Free energy of the spin-½ XYZ model on the PtS net at T = 12

The infinite PtS net has sites A, B, C and D in each cell (x,y,z). The bonds are A–B, A–B(−1,0,0), A–D(0,0,−1), A–D(−1,0,−1), B–C, B–C(0,−1,0), C–D, C–D(0,1,0) and their translates, where a bare letter means cell 0. Each site has Pauli matrices X, Y, Z, and H is the sum of XᵢXⱼ + 2 YᵢYⱼ + 3 ZᵢZⱼ over bonds. Bound f = −T ln tr e^(−H/T) per site.

Bounds are rounded outwards (lower ones down, upper ones up). Gaps and their scale Δ come from the printed numbers, and Δ is rounded up.

Cover the lattice with copies of a tile of N sites. The product of their Gibbs states gives Nf ≤ −T ln tr e^(−H_tile/T) + ⟨cut bonds⟩ (Gibbs–Bogoliubov). For a lower bound, put bonds related by H's symmetries in one class, and divide each coupling in the tile by the share of its class that the tiles keep. H is then the mean of that tiling's symmetric images, and as f is concave in H, Nf is at least the scaled tile's free energy.

The tile 1 = A, 2 = B, 3 = C, 4 = D has these levels.
even number of ↓: the characteristic polynomial has the factor E³ − 140E + 432, and the levels are −13.148, −3 − 3√5, 3 − √37, 0, 3.356, −3 + 3√5, 3 + √37, 9.792
odd number of ↓: −2 − 4√2, −1 − √29, 2 − 2√5, 1 − √5, 1 + √5, −2 + 4√2, −1 + √29, 2 + 2√5
With them unrounded, the trace is e^(1.10) + e^(0.81) + e^(0.64) + e^(0.53) + e^(0.26) + … ≈ 18.642, and the cut bonds average zero, so f ≤ −8.7762. Scaling 1–2, 2–3, 3–4 by 8/3 makes the trace e^(2.92) + e^(2.16) + e^(1.70) + e^(1.42) + e^(0.69) + … ≈ 45.573, so f ≥ −11.4580.

These are the bounds from the most compact tiles found, with times that leave out that search.
N | bonds kept | f ≥ | f ≤ | time
4 | 3 of 8 | −11.4580 | −8.7762 | 0.02 s
8 | 9 of 16 | −10.5198 | −9.0107 | 0.05 s

Now order the sites by z, then y, then x, then letter. Give each a shield, a few earlier sites, and let h be its bonds to earlier sites. By strong subadditivity, f is at least the mean over sites of ⟨h⟩ − T[S(site and shield) − S(shield)]. Each term alone is at least −T ln λmax(R), where R is e^(−h/T) traced over the site.
A has the earlier neighbours B(−1,0,0), D(0,0,−1), D(−1,0,−1), and R has eigenvalues 2.106 (×4), 2.341 (×2), 2.760 (×2). Its shield then grows by C(0,−1,0).
B has the earlier neighbours A, C(0,−1,0), and R has eigenvalues 2.000, 2.162, 2.306, 2.392. Its shield then grows by D(1,0,−1), D(0,0,−1).
C has the earlier neighbour B, and R = 2.106. Its shield then grows by C(0,−1,0), D(0,1,−1), D(−1,0,0).
D has the earlier neighbours C, C(0,−1,0), and R has eigenvalues 2.000, 2.162, 2.306, 2.392. Its shield then grows by D(−1,0,0), C(1,−1,0).
So −3 ln(2.760 × 2.392 × 2.106 × 2.392) gives f ≥ −10.52. The Markov entropy decomposition instead minimizes that mean over density matrices that agree wherever their images under H's symmetries overlap, with shields grown to k sites. Its gap to the best tiling's f ≤ −9.0107 is given relative to Δ = 1.32, the most that the best lower bound lets f lie below −T ln 2.
k | unknown averages | f ≥ | gap/Δ | time
1 | 39 | −10.1232 | 84% | 0.1 s
2 | 39 | −9.9666 | 72% | 0.1 s
3 | 114 | −9.8313 | 62% | 0.2 s
4 | 456 | −9.6283 | 47% | 1 s

These are some uncertified averages in the density matrices that attain those bounds.
average | k = 1 | k = 2 | k = 4
⟨XX⟩ on A, B | −0.114 | −0.120 | −0.111
⟨YY⟩ on A, B | −0.194 | −0.201 | −0.170
⟨ZZ⟩ on A, B | −0.424 | −0.381 | −0.315
⟨ZZ⟩ on B(−1,0,0), D(0,0,−1) | 0.754 | 0.703 | 0.284
⟨ZZ⟩ on B(−1,0,0), D(−1,0,−1) | 0.754 | 0.703 | 0.167
⟨ZZ⟩ on D(0,0,−1), D(−1,0,−1) | 0.754 | 0.703 | 0.172
⟨ZZ⟩ on A, C(0,−1,0) | 0.787 | 0.737 | 0.263
⟨ZZ⟩ on C, C(0,−1,0) | 0.787 | 0.224 | 0.158

With translations as the only lattice symmetry, k = 3 gives −9.8958. For comparison, the high-temperature series −T ln 2 − 14T⁻¹ − 12T⁻² + (196/3)T⁻³ is no bound. It is set beside the bounds on f here.
T | k = 3 ≥ | tiles ≤ | series
48 | −33.625 | −33.437 | −33.567
24 | −17.360 | −16.974 | −17.235
12 | −9.832 | −9.010 | −9.530
6 | −7.213 | −5.544 | −6.523
3 | −6.980 | −4.474 | −5.660